Weighted Anderson clusters for the spin-3/2 Heisenberg comb

Each cell n ∈ ℤ has spins aₙ and bₙ of length 3/2 (ħ = 1), and

H = Σₙ [−aₙ·aₙ₊₁ + 0.5 aₙ·bₙ].

Bound the ground-state energy per cell, e, by sharing each coupling among its copies in a finite cluster, equally and then optimally.

Gaps and percentage ranges come from the printed, rounded bounds, and the ranges are rounded outwards (lower ends down, upper ends up).

If the translates of K add up to H, then e is at least K's lowest level. All bounds are verified and rounded outwards. On the consecutive sites a₁, b₁, a₂, equal shares give

K = −a₁·a₂ + (1/2) a₁·b₁.

For total spin 3/2, with a₁ + b₁ of length 0, 1, 2 or 3, the matrix is [[−15/8, 5√3/4, 0, 0], [5√3/4, −7/8, 2√15/5, 0], [0, 2√15/5, 9/8, 3√35/20], [0, 0, 3√35/20, 33/8]]. The sectors of K begin at (7 − 4√7)/8 ≈ −0.448 for total spin ½ (2 multiplets), −3.8031 for 3/2 (4), −3.232 for 5/2 (3), −(3 + 6√7)/8 ≈ −2.359 for 7/2 (2) and −1.125 for 9/2 (1). So e ≥ −3.804.

On the consecutive sites a₁, b₁, a₂, b₂, a₃ (written a₁…a₃), equal shares give

K = −(1/2) (a₁·a₂ + a₂·a₃) + (1/4) (a₁·b₁ + a₂·b₂).

The lowest sectors of K begin at −3.7211 for total spin 3/2 (34 multiplets), −3.525 for 5/2 (36), −3.241 for 7/2 (30) and −2.862 for 9/2 (20). So e ≥ −3.722.

The lowest multiplet has ⟨a₁·a₂⟩ = 2.14 and ⟨a₂·a₃⟩ = 2.22; ⟨a₁·b₁⟩ = −3.17 and ⟨a₂·b₂⟩ = −3.00. To first order, moving part of a positive coupling to a copy with a higher mean, or of a negative coupling to a copy with a lower mean, raises the level. Optimizing and rounding gives

K = −0.7 a₁·a₂ − 0.3 a₂·a₃ + 0.2 a₁·b₁ + 0.3 a₂·b₂.

The lowest sectors of K begin at −3.038 for total spin ½, −3.708 for 3/2, −3.536 for 5/2 and −3.273 for 7/2. So e ≥ −3.708. This cluster's −3.707 in the table below uses the shares before rounding.

Matrix-product states of bond dimension χ give e ≤ −3.538 (χ = 2), −3.588 (χ = 4), −3.601 (χ = 8) and −3.604 (χ = 16 to 48). For 7 of the 9 clusters tried, picked by their results, the table has the lower bound with equal shares, that level's total spin, and the bound with optimized shares. A gap is the distance to −3.604 as a fraction of |e| ≈ 3.604.

cluster | spins | states | equal shares | total spin | gap | optimized | gap | time
a₁b₁a₂ | 3 | 64 | −3.804 | 3/2 | 5.5% | −3.804 | 5.5% | 0.01 s
a₁…b₂ | 4 | 256 | −3.804 | 0 | 5.5% | −3.804 | 5.5% | 0.01 s
a₁…a₃ | 5 | 1024 | −3.722 | 3/2 | 3.3% | −3.707 | 2.9% | 0.05 s
a₁…b₃ | 6 | 4096 | −3.722 | 0 | 3.3% | −3.707 | 2.9% | 0.2 s
b₁…a₄ | 6 | 4096 | −3.722 | degenerate | 3.3% | −3.707 | 2.9% | 0.1 s
a₁…a₄ | 7 | 16384 | −3.687 | 3/2 | 2.3% | −3.668 | 1.8% | 0.4 s
b₁…b₄ | 7 | 16384 | −3.722 | 3/2 | 3.3% | −3.707 | 2.9% | 0.7 s

So −3.668 ≤ e ≤ −3.604. The lower bound comes from the row a₁…a₄, whose shares are listed below. The cluster b₁…b₄, which cuts a₁·a₂, a₁·b₁ on the left and a₄·a₅ on the right, leaves an optimized gap of 0.103, which is 1.6 times the 0.064 of a₁…a₄, which cuts a₀·a₁ on the left and a₄·a₅, a₄·b₄ on the right. On a₁…b₃ optimizing gains 0.015. With the rest kept equal, reweighting aₙ·aₙ₊₁ alone recovers under 0.1% of the unrounded gain; aₙ·bₙ alone, over 99.9%.

On a₁…a₄, the rounded shares below, listed from left to right, prove e ≥ −3.668. At the optimum, some state of the lowest level gives all copies of a term one mean. The means are uncertified.

term | copies' means at equal shares | new shares | common mean at the optimum | trial state
aₙ·aₙ₊₁ | 2.13, 2.14, 2.23 | −0.32, −0.52, −0.16 | 2.172 | 2.142
aₙ·bₙ | −3.17, −2.97, −2.97 | 0.07, 0.24, 0.19 | −2.992 | −2.926

The classical energy is −3.375, so fluctuations deepen it by 6.7 to 8.7%. Linear spin-wave theory gives −3.5814, above [−3.668, −3.604].

With coupling J on aₙ·bₙ, the cluster a₁…a₃ has these rounded best shares. The upper bounds use χ ≤ 16.

J | equal-share bound | shares of aₙ·aₙ₊₁ | aₙ·bₙ | e ≥ | e ≤
0.25 | −2.966 | −0.7, −0.3 | 0.1, 0.15 | −2.961 | −2.894
0.75 | −4.504 | −0.6, −0.4 | 0.2, 0.55 | −4.481 | −4.351
1 | −5.307 | −0.6, −0.4 | 0.3, 0.7 | −5.275 | −5.126
1.5 | −6.960 | −0.6, −0.4 | 0.4, 1.1 | −6.911 | −6.740